Free energy of the four-state Potts model with couplings of both signs on the dual bow-tie lattice with two types of bond

The infinite dual bow-tie lattice has sites A, B and C in each cell (x,y). With a bare letter meaning cell 0, the bonds of type 1 are the translates of A–B, A–C(0,−1) and B–C; those of type 2 are the translates of A–B(1,0) and B–C(−1,0). Each site has one of the colours a, b, c, d, and δᵢⱼ is 1 for equal colours and 0 otherwise. The Boltzmann weight has a factor 8^δᵢⱼ for each bond of type 1 and (7/8)^δᵢⱼ for each bond of type 2. Z sums these weights on a box of N sites with free boundaries. Bound p = lim (ln Z)/N, which is −βf per site.

Bounds are rounded outwards (lower ones down, upper ones up). Gaps and percentages come from the printed numbers.

Label sublattices by x mod 2, and give the states a, b, c, d independent probabilities (1/52, 1/52, 49/52, 1/52) on A₀ and C₀; (1/52, 49/52, 1/52, 1/52) on A₁ and C₁; (1/45, 2/135, 127/135, 1/45) on B₀; (1/45, 127/135, 2/135, 1/45) on B₁. By Gibbs–Bogoliubov, p is at least any state's entropy plus its mean log weight, here 0.28565 + 0.88809 ln 8 + 0.02194 ln(7/8), so p ≥ 2.1294.

Order the sites by y, then x, then letter, and write the weight as a product of one factor W per site, which depends on that site and on a few earlier ones, its shield. Summing over the last site turns its W into a number R(shield), and so on backwards, so each site multiplies Z by between min R and max R. Moving a positive factor from some sites in one W to their translates in another leaves p unchanged, and can make R more even. Each site is numbered 0, and its shield 1, 2, … is the first k of its list, but always includes those before the semicolon, with which it interacts.
A: C(0,−1); C(−1,0), A(−1,0), C(1,−1), C(2,−1), C(−2,0), C(3,−1)
B: A, C(−1,0), A(−1,0); C(1,−1), C(2,−1), C(−2,0), C(3,−1)
C: B; C(1,−1), A, C(−1,0), C(2,−1), C(−2,0), C(3,−1)
Shield states are listed up to permuting the colours.

With nothing moved, only the sites that interact with site 0 matter.
A: W = 8^δ₀₁, and R = 8 + 3 = 11 always.
B: W = 8^δ₀₁ · (7/8)^(δ₀₂ + δ₀₃), so R(aaa) = 49/8 + 3 = 73/8, R(aab) = R(aba) = 7 + 7/8 + 2 = 79/8, R(abb) = 8 + 49/64 + 2 = 689/64, R(abc) = 8 + 2×7/8 + 1 = 43/4.
C: W = 8^δ₀₁, and R = 8 + 3 = 11 always.
Hence 11 × 73/8 × 11 ≤ e^(3p) ≤ 11 × 689/64 × 11, and 2.335 ≤ p ≤ 2.391.

At k = 2, move factors from 1,2 of A to 2,0 of C and 1,2 of B to 0,2 of A.
A: W = 8^δ₀₁ · (19/18)^δ₁₂ · (11/12)^δ₀₂, so R(aa) = 209/27 + 3×19/18 = 589/54, R(ab) = 8 + 11/12 + 2 = 131/12.
B: W = 8^δ₀₁ · (7/8)^(δ₀₂ + δ₀₃) · (12/11)^δ₁₂, so R(aaa) = 147/22 + 3×12/11 = 219/22, R(aab) = 84/11 + 21/22 + 2×12/11 = 237/22, R(aba) = 7 + 7/8 + 2 = 79/8, R(abb) = 8 + 49/64 + 2 = 689/64, R(abc) = 8 + 2×7/8 + 1 = 43/4.
C: W = 8^δ₀₁ · (18/19)^δ₀₂, so R(aa) = 144/19 + 3 = 201/19, R(ab) = 8 + 18/19 + 2 = 208/19.
Hence 589/54 × 79/8 × 201/19 ≤ e^(3p) ≤ 131/12 × 237/22 × 208/19, and 2.346 ≤ p ≤ 2.387.

At k = 3, move factors from 1,2 of A to 2,0 of C; 1,2 of B to 0,2 of A and 1,3 of B to 0,3 of A.
A: W = 8^δ₀₁ · (20/19)^δ₁₂ · (12/13)^(δ₀₂ + δ₀₃), so R(aaa) = 7.18 + 3×1.05 = 10.33, R(aab) = 7.773 + 0.972 + 2×1.053 ≈ 10.85, R(aba) = 7.385 + 0.923 + 2 ≈ 10.31, R(abb) = 8.00 + 0.85 + 2 = 10.85, R(abc) = 8.000 + 2×0.923 + 1 ≈ 10.85.
B: W = 8^δ₀₁ · (7/8)^(δ₀₂ + δ₀₃) · (13/12)^(δ₁₂ + δ₁₃), so R(aaa) = 7.188 + 3×1.174 = 10.71, R(aab) = R(aba) = 7.583 + 0.948 + 2×1.083 ≈ 10.70, R(abb) = 8.00 + 0.77 + 2 = 10.77, R(abc) = 8.000 + 2×0.875 + 1 = 10.75.
C: W = 8^δ₀₁ · (19/20)^δ₀₂, so R(aaa) = R(aab) = 38/5 + 3 = 53/5, R(aba) = R(abb) = R(abc) = 8 + 19/20 + 2 = 219/20.
Hence, rounding outwards, 10.30 × 10.69 × 53/5 ≤ e^(3p) ≤ 10.86 × 10.77 × 219/20, and 2.354 ≤ p ≤ 2.386.

At k = 4, move factors from 1,3 of A to 4,0 of A; 1,2 of A to 2,0 of C; 1,4 of A to 4,0 of C; 1,2 of B to 0,2 of A; 1,3 of B to 0,3 of A; 1,2 of C to 0,4 of B and 1,4 of C to 0,2 of B.
A: W = 8^δ₀₁ · (56/59)^(δ₀₄ − δ₁₃) · (52/49)^δ₁₂ · (32/31)^δ₁₄ · (10/11)^δ₀₂ · (23/25)^δ₀₃, so R(aaaa) = 10.79, R(aaab) = 10.78, R(aaba) = 10.76, R(aabb) = 10.77, R(aabc) = 10.76, R(abaa) = 10.76, R(abab) = 10.77, R(abac) = 10.77, R(abba) = 10.77, R(abbb) = 8.00 + 0.79 + 2 = 10.79, R(abbc) = 10.79, R(abca) = 7.84 + 0.94 + 0.95 + 1.03 = 10.76, R(abcb) = 10.78, R(abcc) = 10.78, R(abcd) = 10.78.
B: W = 8^δ₀₁ · (7/8)^(δ₀₂ + δ₀₃) · (11/10)^δ₁₂ · (25/23)^δ₁₃ · (26/27)^δ₀₄ · (49/50)^δ₀₂, so R(aaaa) = 10.50, R(aaab) = 10.72, R(aaba) = 7.27 + 0.96 + 2×1.10 = 10.43, R(aabb) = 10.67, R(aabc) = 10.67, R(abaa) = 10.43, R(abab) = 10.68, R(abac) = 10.67, R(abba) = 10.45, R(abbb) = 8.00 + 0.72 + 2 = 10.72, R(abbc) = 10.71, R(abca) = 10.44, R(abcb) = 10.70, R(abcc) = 10.70, R(abcd) = 10.70.
C: W = 8^δ₀₁ · (49/52)^δ₀₂ · (31/32)^δ₀₄ · (27/26)^δ₁₂ · (50/49)^δ₁₄, so R(aaaa) = R(aaba) = 7.74 + 3×1.06 = 10.92, R(aaab) = R(aabb) = R(aabc) = 7.828 + 1.006 + 2×1.038 = 10.91, R(abaa) = R(abba) = R(abca) = 7.91 + 0.96 + 2×1.02 = 10.91, R(abab) = R(abbb) = R(abcb) = 8.00 + 0.91 + 2 = 10.91, and otherwise R = 10.91.
Hence, rounding outwards, 10.75 × 10.42 × 10.91 ≤ e^(3p) ≤ 10.80 × 10.73 × 10.92, and 2.369 ≤ p ≤ 2.382.

Next, arbitrary moved factors are optimized for each side separately, the lower one by a local search. The upper bound is then the Markov entropy decomposition, which replaces the entropy per site by that of a site given its shield. Gaps are relative to Δ = p − 1.8839, the gain over uniformly random states, which is 0.494 at the midpoint of the best bounds.
k | shield states | p ≥ | p ≤ | gap/Δ | time
1 | 7 | 2.335 | 2.391 | 11% | 0.08 s
2 | 9 | 2.347 | 2.387 | 8.1% | 0.08 s
3 | 15 | 2.358 | 2.385 | 5.5% | 0.09 s
4 | 45 | 2.3771 | 2.3783 | 0.24% | 0.1 s
5 | 153 | 2.37734 | 2.37791 | 0.12% | 0.2 s
6 | 561 | 2.377456 | 2.377515 | 0.012% | 0.5 s
7 | 2,145 | 2.377477 | 2.377504 | 0.0055% | 8 s

Adding C(1,−1) for A, C(1,−1) for B and C(−1,0) for C at k = 4 divides the gap by 23, while adding C(−1,0) for A and C(1,−1) for C at k = 2 removes 29% of it. The Bethe approximation, 2.37673, lies 0.15% of Δ below the best lower bound. At k = 6, the upper bound is 2.391 with nothing moved, no better with one-site factors, 2.378168 with pairs, 2.377525 with triples and 2.377515 with four-site factors, as with all factors.

The local distribution that attains the k = 7 upper bound has, uncertified, ⟨δᵢⱼ⟩ = 0.728 on type 1 and ⟨δᵢⱼ⟩ = 0.209 on type 2, against 0.888 and 0.033 in the product state. With the weight (7/8)^(δᵢⱼ) changed to w^(δᵢⱼ), the bounds on p are these.
w | product state ≥ | k = 6 ≥ | k = 6 ≤
2/3 | 2.124 | 2.3450 | 2.3461
4/5 | 2.127 | 2.36555 | 2.36579
5/6 | 2.128 | 2.37081 | 2.37095
7/8 | 2.129 | 2.377456 | 2.377515
10/11 | 2.130 | 2.382953 | 2.382977
8/7 | 2.212 | 2.422175 | 2.422272